Ising model on the triangular lattice, with J₁, J₃ and h

The infinite triangular lattice consists of the integer points (x, y), with metric R² = x² + xy + y². Each site has a spin σ = ±1, and H = Σ J σᵢσⱼ − Σ h σᵢ, counting each pair once, with couplings labelled by symmetry class.

class | R² | example | pairs per site
1 | 1 | (0,0) to (1,0) | 3
3 | 4 | (0,0) to (2,0) | 3

Bound the ground-state energy per site, E₀, for (J₁, J₃, h) = (3, 1, 3), (3, −1, 11), (3, −1, 1), (−4, 1, 1) and (−3, 2, 1).

With spatial averages M = ⟨σ⟩ and C = ⟨σᵢσⱼ⟩, the energy per site is E = 3J₁C₁ + 3J₃C₃ − hM. An inequality that holds in every state of a small cluster can be averaged over all the cluster's symmetry images. That makes it a linear constraint on these moments in any configuration, periodic or not. Below, a, b, c, … are the values on a cluster's sites, in order, and brackets give the classes of their pairs. Each step adds a constraint that the last optimum violates, and minimizes E again. The steps were picked from a wider search, with the final certificate known.

For (3, 1, 3), E = −3M + 9C₁ + 3C₃. Term by term, E ≥ −15 at the moments (M, C₁, C₃) = (1, −1, −1).
On the pair a (0,0), b (1,0) [in class 1], L₁ = ⟨(1−a)(1−b)⟩ = 1 − 2M + C₁ ≥ 0. It was −2 at the last optimum; now linear programming gives E ≥ −12 at (0, −1, −1).
On the equilateral triangle a (0,0), b (1,0), c (0,1) [all pairs in class 1], ⟨(a+b+c)²⟩ = 3 + 6C₁ ≥ 1, as the sum is odd, so L₂ = 1 + 3C₁ ≥ 0. It was −2; now E ≥ −7 at (1/3, −1/3, −1).
On (0,0), (2,0) [in class 3], L₃ = ⟨(1−a)(1−b)⟩ = 1 − 2M + C₃ ≥ 0. It was −2/3; now E ≥ −6 at (0, −1/3, −1).
On (0,0), (2,0), (0,2) [all pairs in class 3], (a+b+c)² ≥ 1 gives L₄ = 1 + 3C₃ ≥ 0. It was −2; now E ≥ −5 at (1/3, −1/3, −1/3).
The certificate is E + 5 = (3/2)L₁ + (5/2)L₂ + L₄, in which no term is negative. From above, a search of periodic cells suggests σ = −1 only where x − y ≡ 0 mod 3 (3-site √3×√3 cell). Per cell 6 of 9 and 6 of 9 pairs are antiparallel, which matches the optimum, so E₀ = −5.
Relative to the ordering energy (a uniformly random configuration’s energy minus this one’s), 5, the gap went 200%, 140%, 40%, 20%, 0, and dropping one constraint reopens it to 100% (L₂) or 20% (L₄). Dropping just L₁ costs nothing. For general couplings the multipliers are h/2 on L₁, (6J₁ − h)/6 on L₂ and J₃ on L₄. Varying J₃ alone, the proof holds for J₃ ≥ 0.

For (3, −1, 11), E = −11M + 9C₁ − 3C₃. With L₁ to L₄, E ≥ −29/3 at (1/3, −1/3, 1).
On a (1,−1), b (0,0), c (1,0), d (2,0), e (0,1) [ab, ac, bc, be, cd, ce in class 1; ad, ae, de in a further class 2, with R² = 3; bd in 3], ⟨(2a+3b+2c−d+2e−3)²⟩ = 31 − 48M + 48C₁ − 6C₃ ≥ 1, so L₅ = 5 − 8M + 8C₁ − C₃ ≥ 0. It was −4/3; now E ≥ −17/2 at (1/2, 0, 1).
The certificate is E + 17/2 = 2L₁ + (7/8)L₅ + (17/8)(1 − C₃). Take σ = −1 only at (0,0), with periods (2,0), (0,2) (4-site 2×2 cell). Per cell 6 of 12 and 0 of 12 pairs are antiparallel, which matches the optimum, so E₀ = −17/2.
Relative to the ordering energy, 17/2, the gap went 14%, 0, and dropping one constraint reopens it to 12% (L₁) or 14% (L₅). For general couplings the multipliers are h − 3J₁ on L₁, (6J₁ − h)/8 on L₅ and (h − 6J₁ − 24J₃)/8 on (1 − C₃). Varying J₃ alone, the proof holds for J₃ ≤ −7/24. Above −7/24 the structure is beaten by σ = −1 only where x − y ≡ 0 mod 3 (3-site √3×√3 cell), with moments (1/3, −1/3, −1/3).

For (3, −1, 1), E = −M + 9C₁ − 3C₃. With L₁ to L₅, E ≥ −37/6 at (1/6, −1/3, 1).
On the sites of L₅, ⟨(2a+3b+2c−d+2e−1)²⟩ = 23 − 16M + 48C₁ − 6C₃ ≥ 1, so L₆ = 11 − 8M + 24C₁ − 3C₃ ≥ 0. It was −4/3; now E ≥ −6 at (0, −1/3, 1).
The certificate is E + 6 = 2L₂ + (1/8)L₆ + (21/8)(1 − C₃). Take σ = −1 only where y ≡ 0 mod 2 (2-site cell). Per cell 4 of 6 and 0 of 6 pairs are antiparallel, which matches the optimum, so E₀ = −6.
Relative to the ordering energy, 6, the gap went 2.8%, 0, and dropping one constraint reopens it to 33% (L₂) or 2.8% (L₆). As M = L₂ − (1/8)L₆ + (3/8)(1 − C₃), any configuration within ε of E₀ has −ε ≤ M ≤ (1/2)ε.

For (−4, 1, 1), E = −M − 12C₁ + 3C₃. With L₁ to L₆, E ≥ −40/3 at (1/3, 1, −1/3).
On (0,0), (1,0), (2,0) [ab, bc in 1; ac in 3], (a−b+c)² ≥ 1 gives L₇ = 1 − 2C₁ + C₃ ≥ 0. It was −4/3; now E ≥ −10 at (1, 1, 1).
The certificate is E + 10 = (1/2)L₃ + (5/2)L₇ + 7(1 − C₁). Take σ = +1 everywhere. Per cell 0 of 3 and 0 of 3 pairs are antiparallel, which matches the optimum, so E₀ = −10.
Relative to the ordering energy, 10, the gap went 33%, 0, and dropping one constraint reopens it to 33% (L₇). Dropping just L₃ costs nothing. As M = 1 − (1/2)L₃ + (1/2)L₇ − (1 − C₁), and M ≤ 1 always, any configuration within ε of E₀ has 1 − ε ≤ M ≤ 1.

For (−3, 2, 1), E = −M − 9C₁ + 6C₃. With L₁ to L₇, E ≥ −16/3 at (1/3, 1/3, −1/3).
On a (1,−1), b (0,0), c (1,0), d (2,0), e (−1,1), f (0,1), g (1,1), k (0,2), add these lines, whose means follow the arrows:
  2(c + f) − 2(b + g) − 3(a + d + e + k) → −12M
  −(ab + be + dg + gk) − 2(ac + bc + bf + cd + cf + cg + ef + fg + fk) → −22C₁
  3(ae + ag + bd + bk + dk + eg) → 18C₃
Over 2⁸ states the least sum is −16, so L₈ = 8 − 6M − 11C₁ + 9C₃ ≥ 0. It was −2/3; now E ≥ −47/9 at (2/9, 1/3, −1/3).
On a (1,−1), b (2,−1), c (3,−1), d (0,0), e (1,0), f (2,0), g (3,0), k (−1,1), l (0,1), m (1,1), o (2,1), p (3,1), r (−1,2), s (0,2), t (1,2), u (2,2), v (−1,3), w (0,3), β (1,3), add:
  −2(a + b + c + d + g + k + p + r + u + v + w + β) − 4m → −28M
  −2(ae + be + bf + cf + de + dl + ef + el + fg + fo + go + kl + lr + ls + op + ot + ou + rs + st + sv + sw + tu + tw + tβ) − 4(em + fm + lm + mo + ms + mt) → −72C₁
  4(am + cm + et + fs + km + lo + mp + mv + mβ) + 3(bl + bo + df + ds + eg + er + fu + gt + lw + ow + rt + su) + 2(ac + ak + cp + kv + pβ + vβ) → 84C₃
Over 2¹⁹ states the least sum is −56, so L₉ = 14 − 7M − 18C₁ + 21C₃ ≥ 0. It was −5/9; now E ≥ −98/19 at (5/19, 7/19, −5/19).
The certificate is E + 98/19 = (312/95)L₇ + (3/95)L₈ + (11/95)L₉. Take σ = −1 only where 2x − 3y ≡ 0, 1, 3, 5, 6, 8, 17 mod 19 (19-site √19×√19 cell). Per cell 18 of 57 and 36 of 57 pairs are antiparallel, which matches the optimum, so E₀ = −98/19.
Relative to the ordering energy, 98/19, the gap went 3.4%, 1.2%, 0, and dropping one constraint reopens it to 72% (L₇), 0.36% (L₈) or 1.2% (L₉). The simpler choice of σ = −1 only where y ≡ 0, 1 mod 4 (4-site cell) has moments (0, 1/3, −1/3), so the certificate's nonzero terms are L₈ = 4/3 and L₉ = 1, and it lies (3/95)·(4/3) + (11/95)·1 = 3/19 above the lower bound.

The searches whose results were kept took 2 s.